Weighted clusters for a compass-type model on a four-coordinated hexagonal net, K = (−1, −1)

Spins 1/2 with Pauli matrices σ = (X, Y, Z) sit on an infinite four-coordinated hexagonal net. Its 3D cell has six sites (A1 to A6), and A6(0,−1,0) is A6 shifted by (0,−1,0) cells. Each cell's twelve bonds form two symmetry classes:
class 1, K₁ = −1: x-bonds A1–A3, A1–A6(0,−1,0), A2–A4, A2–A5(−1,−1,0), A3–A4(1,0,1), A5–A6 (making chains)
class 2, K₂ = −1: y-bonds A1–A2, A1–A2(0,0,1), A3–A5, A3–A5(0,0,1), A4–A6, A4–A6(0,0,−1) (making chains)
H = Σ K σᵞᵢσᵞⱼ counts each bond once. Here γ is the bond's own axis. Bound the ground-state energy per site, e.

Bounds are rounded outwards (lower ones down, upper ones up), and a tiny safety margin can shift even round values. Gaps and percentages come from the printed numbers.

Let k₁, k₂ be the means of ⟨σᵞσᵞ⟩ over each class. Then e = −k₁ − k₂. A site's half of its bonds splits by axis into anticommuting sums, with norms (1, 1) at A1. Their squares add, so e ≥ −√(1² + 1²) ≥ −1.4143.

Any state bounds e from above. These repeat a unit along the given cell vectors, perhaps with commuting or disjoint gates on top, so that interval arithmetic can evaluate them on the infinite lattice.
optimized unit | repeated by | e ≤
six unentangled spins | (1,0,0) (0,1,0) (0,0,1) | −1 + 10⁻⁶
six spins with 12 commuting gates exp(−iθSᶻSᶻ), one a bond, in local axes | (1,0,0) (0,1,0) (0,0,1) | −1.1211
one 16-site and one 2-site cluster | (1,0,0) (0,1,0) (0,0,3) | −1.0944
one 16-site and one 2-site cluster joined by four 4-site and one 2-site gate | (1,0,0) (0,1,0) (0,0,3) | −1.1245

For Anderson's cluster bound, spread one cell's total couplings, −6 for k₁ and −6 for k₂, over the matching terms in a cluster, to make an operator W. Averaged over its symmetry copies, ⟨W⟩ = 6e in the ground state, so e ≥ λ/6 for its lowest eigenvalue λ. The weights can be tuned, and other terms added with weights that cancel over equivalent places, since neither changes that average. These are five of 37 clusters tried with tuned weights, each the best trade-off of bound and simplicity in its size range, except IV, picked as a weaker contrast:
I, a class-1 bond with four of its six neighbours: A1, A3, A5, A2(0,0,1), A6(0,−1,0), A4(1,0,1)
II, a hexagon with two of its twelve neighbours: A1, A2, A4, A6, A4(0,0,1), A2(0,0,1), A3, A5
III, a hexagon with four of its twelve neighbours: A1, A2, A4, A6, A4(0,0,1), A2(0,0,1), A3, A5, A3(−1,0,0), A5(−1,−1,0)
IV, a class-2 bond with its six neighbours and two further sites: A1, A2, A6(0,−1,0), A5(−1,−1,0), A1(0,0,−1), A2(0,0,1), A3, A4, A3(0,0,−1), A4(0,0,1)
V, A1 with its four neighbours and eight further sites: A1, A2, A2(0,0,1), A3, A6(0,−1,0), A4(0,0,1), A5(−1,−1,0), A5, A4(0,−1,1), A4, A5(−1,−1,1), A6, A3(−1,−1,0)

The table has certified lower bounds on e, with the number of free weights in brackets. The gap is from a row's best bound to the best trial state's energy, relative to that energy's magnitude, 1.1245.
cluster | sites | bonds by class | equal weights | tuned weights | added pair terms | added four-site terms | gap | seconds
I | 6 | 3+2 | −1.3582 | −1.3334 (1) | −1.3334 (3) | none free | 19% | 0.1
II | 8 | 4+5 | −1.3073 | −1.2982 (3) | −1.2982 (21) | not run | 15% | 0.2
III | 10 | 6+5 | −1.2960 | −1.2609 (4) | −1.2609 (30) | not run | 12% | 0.5
IV | 10 | 6+3 | −1.3176 | −1.3066 (3) | −1.2613 (30) | not run | 12% | 0.9
V | 13 | 8+8 | −1.2702 | −1.2375 (6) | −1.2359 (66) | not run | 9.9% | 26
On V, tuned weights close 22% of the gap from −1.2702 and added pair terms 1.1%.

Number the sites of V from 1 to 13. Each row's terms share its weight evenly.
for | terms | equal weight | mean in a ground state of that W | tuned weight
k₁ | 1–4, 1–5 | −1.5 | 0.620 | −3.2
k₁ | 2–7, 3–6 | −1.5 | 0.689 | −0.9
k₁ | 2–10, 3–11 | −1.5 | 0.689 | −1
k₁ | 8–12, 9–13 | −1.5 | 0.549 | −0.9
k₂ | 1–2, 1–3 | −1.5 | 0.496 | −3.5
k₂ | 4–8, 5–9 | −1.5 | 0.705 | −1.5
k₂ | 6–12, 7–13 | −1.5 | 0.667 | −0.5
k₂ | 10–12, 11–13 | −1.5 | 0.667 | −0.5
Equal weights let k₂ be 0.496 on 1–2 but 0.705 on the equivalent 4–8. Tuning gives these two terms the weights −1.8 and −0.75, and both means become 0.598 in a mixture of the tuned W's lowest states. With these rounded weights, interval Cholesky factorization proves W ≥ −7.4270, so e ≥ −1.2379. The table's −1.2375 comes from a separate certificate, with the weights tuned to seven decimals.

That optimum still tells apart operators that the lattice makes equivalent. Added terms equalize the set below, the best of up to four tried, using one of the 60 further free weights.
added terms | mean beforehand | weight
Y₂Y₃ | 0.570 | 0.2
Y₇Y₁₁, Y₆Y₁₀ | 0.510 | −0.2
The eight earlier weights are now −3.5, −0.9, −1, −0.6, −3.8, −1.5, −0.3, −0.4. With this rounding, W ≥ −7.4188, so e ≥ −1.2365, a gain of 0.0014. The table's −1.2359 comes from a separate certificate, with all 66 free weights tuned to seven decimals.

The best lower bound is the table's entry for V with added pair terms, whose certificate isn't printed. So −1.2359 ≤ e ≤ −1.1245, which is 0.1245 to 0.2359 below the unentangled state's −1. Diagonalizing 12 sites with periods (1,0,0) (0,1,0) (0,0,2) gives an uncertified −1.1773.
uncertified mean | optimum of cluster V | best trial state | difference × coefficient in e
k₁ | 0.6391 | 0.8604 | −0.2213
k₂ | 0.5967 | 0.2641 | 0.3326
The last column adds up to 0.1113, which differs from cluster V's gap of 0.1114 owing to rounding.

Retuning cluster III, without added terms, at other values of K₂ gives these bounds, beside its uncertified means:
K₂ | e ≥ | k₁ | k₂
−1.75 | −1.8718 | 0.28 | 0.91
−1.5 | −1.6490 | 0.35 | 0.87
−1.25 | −1.4410 | 0.46 | 0.79
−0.75 | −1.1277 | 0.81 | 0.42
−0.5 | −1.0490 | 0.94 | 0.22
0 | −1.0001 | 1.00 | 0.00
Used as a trial state at another K₂, the original ground state has energy e + (k₂)(K₂ + 1), which can't be below that row's bound. Since e ≤ −1.1245, K₂ = −0.5 gives k₂ ≥ (−1.0490 + 1.1245)/0.5 ≥ 0.151 and K₂ = −1.75 gives k₂ ≤ (−1.8718 + 1.1245)/(−0.75) ≤ 0.997.